Proving Temple's hypothesis for ¹A₁′, ³A₁′ and ³E′ in LiH₃⁴⁺ (centred triangle, R = 2.5 bohr)

Two electrons move in the continuum around fixed nuclei: H(1), H(2) and H(3) form an equilateral triangle, at a distance R from Li at its centre, where R = 2.5. In atomic units Ĥ = h₁ + h₂ + 1/r₁₂, with h = −∇²/2 − 3/r_Li − 1/r_H(1) − 1/r_H(2) − 1/r_H(3). Energies omit the nuclear repulsion, 3·3/2.5 + 3·1/4.33 ≈ 4.293. The point group is D3h, with Li at (0, 0, 0), H(1) at (2.50, 0, 0), H(2) at (−1.25, 2.17, 0) and H(3) at (−1.25, −2.17, 0). In each of the sectors ¹A₁′ (totally symmetric), ³A₁′ and ³E′ (transforming like x), the levels are E₀ ≤ E₁ ≤ …, with each multiplet counted once. How much repulsion must a bound on E₁ keep for Temple's inequality to bound E₀?

Bounds are rounded outwards (lower ones and ρ down, upper ones up). Gaps and widths come from the printed numbers, and the gaps are rounded up.

For a normalized ψ of K symmetrized correlated Gaussians, λ = ⟨Ĥ⟩ is an upper bound and r = (Ĥ − λ)ψ is the residual. If λ < ρ ≤ E₁, then (Ĥ − E₀)(Ĥ − ρ) ≥ 0, which gives Temple's E₀ ≥ λ − ‖r‖²/(ρ − λ). Even with half its kinetic energy, h is certified to stay above −11.9. So with T the electrons' kinetic energy and any s > 0, Ĥ + c ≥ (T + s)/2 for c = 23.8 + s/2. Dividing the product by Ĥ + c discounts the residual's short wavelengths, and gives the weighted bound E₀ ≥ λ − μ(ρ + c)/(ρ − λ) for a certified μ ≥ 2⟨r|(T + s)⁻¹|r⟩. Both norms are rounded up far enough to cover the rounding of λ.

The states of h below −0.76 are counted by the eigenvalues above 1 of its Birman–Schwinger kernel. Expanding that in 2024 Sturmians, with a bound on the rest, shows that eigenvalue number 33 is at most 0.984, so there are only 32: 7×a₁′ + 7×e′ + 4×a₂″ + 3×e″ + a₂′. Gaussian orbitals |i⟩ approximate those, and 2×a₁′ + 2×e′ + a₂″ more, marked °, allow for correlation. Bounds on their residuals prove h ≥ Σ eᵢ|i⟩⟨i| − 0.76(1 − P), where P projects on all 39. These are the main ones used below, with their radius about the centre of charge, their mean inverse distance from each kind of centre (which shows where they sit) and their e:

orbital | √⟨r²⟩ | ⟨1/r_Li⟩ | ⟨1/r_H(1)⟩ | e
1a₁′ | 0.576 | 3.00 | 0.40 | −5.710
1e′ | 1.89 | 0.70 | 0.47 | −2.418
2a₁′ | 2.11 | 0.73 | 0.47 | −2.379
2e′ | 2.5 | 0.54 | 0.50 | −1.777
3a₁′ | 2.6 | 0.56 | 0.48 | −1.640
3e′ | 3.0 | 0.47 | 0.35 | −1.420
4a₁′ | 3.4 | 0.45 | 0.30 | −1.313
5a₁′ | 3.4 | 0.35 | 0.34 | −1.172
4e′ | 3.9 | 0.30 | 0.31 | −1.036
5e′ | 4.4 | 0.32 | 0.28 | −0.978
6a₁′ | 4.7 | 0.30 | 0.25 | −0.913
7a₁′ | 5.5 | 0.29 | 0.22 | −0.829
8e′° | 3.3 | 0.45 | 0.81 | −0.392
9e′° | 2.3 | 1.31 | 0.45 | −0.187
9a₁′° | 2.3 | 2.90 | 0.38 | 0.002

Without repulsion a configuration has its bare energy, the sum of its e. A state with an electron outside P is only known to lie above −5.710 − 0.76 = −6.470, a ceiling on every bound from these orbitals. Bazley's projection restores part of the repulsion: by Cauchy–Schwarz, 1/r₁₂ is at least the operator that is (Q r₁₂ Q)⁻¹ on a set Q of configurations and 0 elsewhere, so that replacement lowers every level. A bound is set either by an eigenvalue of the matrix inside Q or by something left outside. Q starts from the lowest two configurations. Each later step adds the lowest one outside if that holds the bound down, and otherwise the one that gains most at that step. The first few give a certificate: with their bare energies D on a diagonal and a rounded matrix M ≥ Q r₁₂ Q, completing squares in D + M⁻¹ − x leaves as many negative ones as there are eigenvalues below x. That is done with the exact M⁻¹ and shown rounded, without terms under 0.0005, and rounding M and x can leave it a little below the table's row for the same configurations. The conclusions use each table's last row, and not these short certificates. Each table also shows how far below λ the two bounds on E₀ fall with that ρ, rounded up.

¹A₁′ has 9·10/2 (a₁′⊗a₁′) + 9·10/2 (e′⊗e′) + 5·6/2 (a₂″⊗a₂″) + 3·4/2 (e″⊗e″) + 1·2/2 (a₂′⊗a₂′) = 112 configurations. With K = 128 (57 s), λ = −9.68075885, ‖r‖² = 0.318, s = 5, c = 26.3 and μ = 5.69×10⁻⁷.

added to Q | its bare energy | ρ set by | ρ | ρ − λ | Temple gap | weighted gap
nothing |  | 1a₁′ 2a₁′ | −8.089 | 1.59175885 | 0.200 | 0.00000651
(1a₁′)² | −5.710 − 5.710 = −11.420 | 1a₁′ 2a₁′ | −8.089 | 1.59175885 | 0.200 | 0.00000651
1a₁′ 2a₁′ | −5.710 − 2.379 = −8.089 | Q's matrix | −7.576 | 2.10475885 | 0.152 | 0.00000507
1a₁′ 4a₁′ | −5.710 − 1.313 = −7.023 | Q's matrix | −7.563 | 2.11775885 | 0.151 | 0.00000504
1a₁′ 9a₁′° | −5.710 + 0.002 = −5.708 | Q's matrix | −7.552 | 2.12875885 | 0.150 | 0.00000502
1a₁′ 3a₁′ | −5.710 − 1.640 = −7.350 | Q's matrix | −7.543 | 2.13775885 | 0.149 | 0.00000500
1a₁′ 7a₁′ | −5.710 − 0.829 = −6.539 | Q's matrix | −7.533 | 2.14775885 | 0.149 | 0.00000498
all 112 |  | Q's matrix | −7.512 | 2.16875885 | 0.147 | 0.00000493

Dropping the repulsion already gives ρ > λ. For the first three, with x = −7.564:

rows of M | rows of M⁻¹, to four decimals | diagonal of D + M⁻¹ − x
0.729  −0.206  −0.082 | 1.4229  0.1573  0.0598 | −2.4331
−0.206  2.041  −0.468 | 0.1573  0.5245  0.0812 | −0.0005
−0.082  −0.468  3.180 | 0.0598  0.0812  0.3280 | 0.8690

The quadratic form is about −2.433(v₁ − 0.065v₂ − 0.025v₃)² + 0.870(v₃ + 0.098v₂)² + 0.0013v₂². Outside Q nothing is below 1a₁′ 3a₁′ at −7.350, so E₁ ≥ −7.564, against the table's −7.563.

³A₁′ has 9·8/2 (a₁′⊗a₁′) + 9·8/2 (e′⊗e′) + 5·4/2 (a₂″⊗a₂″) + 3·2/2 (e″⊗e″) = 85 configurations. With K = 128 (58 s), λ = −7.553541, ‖r‖² = 0.407, s = 5, c = 26.3 and μ = 3.99×10⁻⁶.

added to Q | its bare energy | ρ set by | ρ | ρ − λ | Temple gap | weighted gap
nothing |  | 1a₁′ 3a₁′ | −7.350 | 0.203541 | 2.00 | 0.000372
1a₁′ 2a₁′ | −5.710 − 2.379 = −8.089 | 1a₁′ 3a₁′ | −7.350 | 0.203541 | 2.00 | 0.000372
1a₁′ 3a₁′ | −5.710 − 1.640 = −7.350 | 1a₁′ 4a₁′ | −7.023 | 0.530541 | 0.768 | 0.000145
1a₁′ 4a₁′ | −5.710 − 1.313 = −7.023 | Q's matrix | −6.932 | 0.621541 | 0.655 | 0.000125
1a₁′ 6a₁′ | −5.710 − 0.913 = −6.623 | Q's matrix | −6.923 | 0.630541 | 0.646 | 0.000123
1a₁′ 9a₁′° | −5.710 + 0.002 = −5.708 | Q's matrix | −6.914 | 0.639541 | 0.637 | 0.000121
1a₁′ 7a₁′ | −5.710 − 0.829 = −6.539 | Q's matrix | −6.912 | 0.641541 | 0.635 | 0.000121
all 85 |  | Q's matrix | −6.905 | 0.648541 | 0.628 | 0.000120

Dropping the repulsion already gives ρ > λ. For the first three, with x = −6.935:

rows of M | rows of M⁻¹, to four decimals | diagonal of D + M⁻¹ − x
2.08  −0.39  −0.45 | 0.5101  0.0762  0.0696 | −0.6439
−0.39  2.53  0.09 | 0.0762  0.4070  −0.0007 | −0.0080
−0.45  0.09  3.20 | 0.0696  −0.0007  0.3223 | 0.2343

The quadratic form is about −0.644(v₁ − 0.118v₂ − 0.108v₃)² + 0.242(v₃ + 0.031v₂)² + 0.0008v₂². Outside Q nothing is below 1a₁′ 5a₁′ at −6.882, so E₁ ≥ −6.935, against the table's −6.932.

³E′ has 9·9 (a₁′⊗e′) + 9·8/2 (e′⊗e′) + 9·1 (e′⊗a₂′) + 5·3 (a₂″⊗e″) + 3·2/2 (e″⊗e″) = 144 configurations. With K = 128 (59 s), λ = −7.536891, ‖r‖² = 0.387, s = 5, c = 26.3 and μ = 8.50×10⁻⁶.

added to Q | its bare energy | ρ set by | ρ | ρ − λ | Temple gap | weighted gap
nothing |  | 1a₁′ 2e′ | −7.487 | 0.049891 | 7.76 | 0.003206
1a₁′ 1e′ | −5.710 − 2.418 = −8.128 | 1a₁′ 2e′ | −7.487 | 0.049891 | 7.76 | 0.003206
1a₁′ 2e′ | −5.710 − 1.777 = −7.487 | 1a₁′ 3e′ | −7.130 | 0.406891 | 0.952 | 0.000401
1a₁′ 3e′ | −5.710 − 1.420 = −7.130 | Q's matrix | −7.039 | 0.497891 | 0.778 | 0.000329
1a₁′ 5e′ | −5.710 − 0.978 = −6.688 | Q's matrix | −7.029 | 0.507891 | 0.762 | 0.000323
1a₁′ 9e′° | −5.710 − 0.187 = −5.897 | Q's matrix | −7.024 | 0.512891 | 0.755 | 0.000320
1a₁′ 8e′° | −5.710 − 0.392 = −6.102 | Q's matrix | −7.022 | 0.514891 | 0.752 | 0.000319
all 144 |  | Q's matrix | −7.009 | 0.527891 | 0.734 | 0.000311

Dropping the repulsion already gives ρ > λ. For the first three, with x = −7.04:

rows of M | rows of M⁻¹, to four decimals | diagonal of D + M⁻¹ − x
1.866  −0.429  −0.447 | 0.5811  0.1029  0.0899 | −0.5069
−0.429  2.421  0.001 | 0.1029  0.4313  0.0158 | −0.0157
−0.447  0.001  2.887 | 0.0899  0.0158  0.3603 | 0.2703

The quadratic form is about −0.507(v₁ − 0.203v₂ − 0.177v₃)² + 0.286(v₃ + 0.119v₂)² + 0.0011v₂². Outside Q nothing is below 1a₁′ 4e′ at −6.746, so E₁ ≥ −7.04, against the table's −7.039.

Below, E₀ is enclosed by λ and the smallest gap. Separate Ritz calculations bound E₁ from above. The width of E₀'s enclosure is given relative to the ionization energy (the ion's ground energy, from a separate trial function, less this level's upper bound: −5.700 + 9.680 = 3.980 for ¹A₁′, −5.700 + 7.553 = 1.853 for ³A₁′, −5.700 + 7.536 = 1.836 for ³E′).

sector | leading configurations of E₀ → E₁ (uncertified) | E₀ | width | E₁ | E₁ − E₀
¹A₁′ | (1a₁′)² (96%) → 1a₁′ 2a₁′ (88%) | [−9.68076378, −9.68075885] | 0.00012% | [−7.512, −7.471] | [2.168, 2.210]
³A₁′ | 1a₁′ 2a₁′ (96%) → 1a₁′ 3a₁′ (93%) | [−7.553661, −7.553541] | 0.0065% | [−6.905, −6.877] | [0.648, 0.677]
³E′ | 1a₁′ 1e′ (92%) → 1a₁′ 2e′ (89%) | [−7.537202, −7.536891] | 0.017% | [−7.009, −6.977] | [0.527, 0.561]

The second Ritz value of ψ's Gaussians, −7.450 in ¹A₁′, −6.868 in ³A₁′ and −6.958 in ³E′, is above E₁ and would be a false ρ. The lowest triplet is ³A₁′, as the same methods give ³E′ ≥ −7.537202, ³A₂″ ≥ −7.278, ³E″ ≥ −6.770 and at least −6.530 in every other sector.